Proving the ground-state spin of a seven-site cluster with 15 bonds as the repulsion varies

The seven sites have one orbital each, and the 15 bonds are 1–2–…–7, 1–4, 1–6, 2–5, 2–7, 3–5, 3–6, 3–7, 4–7 and 5–7. The Hamiltonian is H = −t Σ hᵢⱼ + U Σ nᵢ↑nᵢ↓ + V Σ (nᵢ − 1)(nⱼ − 1), where hᵢⱼ = Σσ (c†ᵢσ cⱼσ + h.c.) hops along a bond. Here t = −1 and V = 1.5 on the bonds, so energies are in units of |t|.

E(S) is the finite model's lowest energy with six electrons and total spin S. Which spin is lowest at each point of 3 ≤ U ≤ 8?

Lower bounds are rounded down, intervals where the spin is proved are rounded inwards, and those that contain a crossing outwards. Percentages come from the printed intervals.

The one-electron levels are −2.883, −1 (twice), 0 (twice), 0.472 and 4.412, so six free electrons close a shell below a gap of 1.000. Values on a grid prove nothing in between, but each E is a minimum of functions linear in U, and so is concave. It therefore lies above the chord through any two lower bounds, between their points, and below the straight line ⟨H(U)⟩ of any one trial state, whose slope is that state's number of doubly occupied sites. The lower bounds below come from verified Cholesky factorizations (the numbers of multiplets are 490 for S = 0 and 140 for S = 2; 1.2 s in all), and the lines from the lowest state at each point, rounded upwards.

U | E(0) ≥ | line above E(0) | E(2) ≥ | line above E(2) | other spins ≥
3 | −8.9698 | −14.2928 + 1.7744U | −7.0626 | −8.8566 + 0.5981U | −8.1745
4.5 | −6.4295 | −13.7116 + 1.6183U | −6.2804 | −8.2721 + 0.4427U | −6.3032
5 | −6.0946 | −8.2353 + 0.4282U | −6.0721 | −8.0258 + 0.3908U | −6.0841
5.5 | −5.8890 | −8.0597 + 0.3948U | −5.8891 | −7.7688 + 0.3418U | −5.8848
6 | −5.6996 | −7.8792 + 0.3633U | −5.7296 | −7.5115 + 0.2971U | −5.7042
8 | −5.0829 | −7.1556 + 0.2592U | −5.2782 | −6.6167 + 0.1674U | −5.1424

The lines above E(2) from U = 6 and 8 meet at U ≈ 6.899, at a height of −5.4618. The nearest rival chord, under the other spins, is at −5.4517 there and clears both ends too, so S = 2 on that whole interval. Between U = 5 and 5.5, the chord under the other spins minus the line −8.2353 + 0.4282U above E(0) goes from 0.0102 to −0.0046, which gives S = 0 from 5 up to 5.344. Between U = 6 and 5.5, the chord under E(0) minus the line −7.5115 + 0.2971U above E(2) goes from 0.0293 to −0.01155, which gives S = 2 from 6 down to 5.642. The points were chosen one at a time, each near the middle of a long stretch that was still open. Using every interval's chords and the lines from its two ends, they decide this much:

point added | proved | share of the range left open
3 and 8 | S = 0 on (3, 3.68); S = 2 on (7.7, 8) | 80%
6 | S = 0 on (3, 3.83); S = 2 on (5.97, 8) | 43%
5 | S = 0 on (3, 4.09) and (4.99, 5.21); S = 2 on (5.71, 8) | 28%
4.5 | S = 0 on (3, 5.21); S = 2 on (5.71, 8) | 10%
5.5 | S = 0 on (3, 5.472); S = 2 on (5.503, 8) | 0.62%

The singlet and the quintet cross somewhere in 5.472 ≤ U ≤ 5.503. At U = 5.5 their lines' slopes are 0.3948 and 0.3418, so raising U favours the quintet.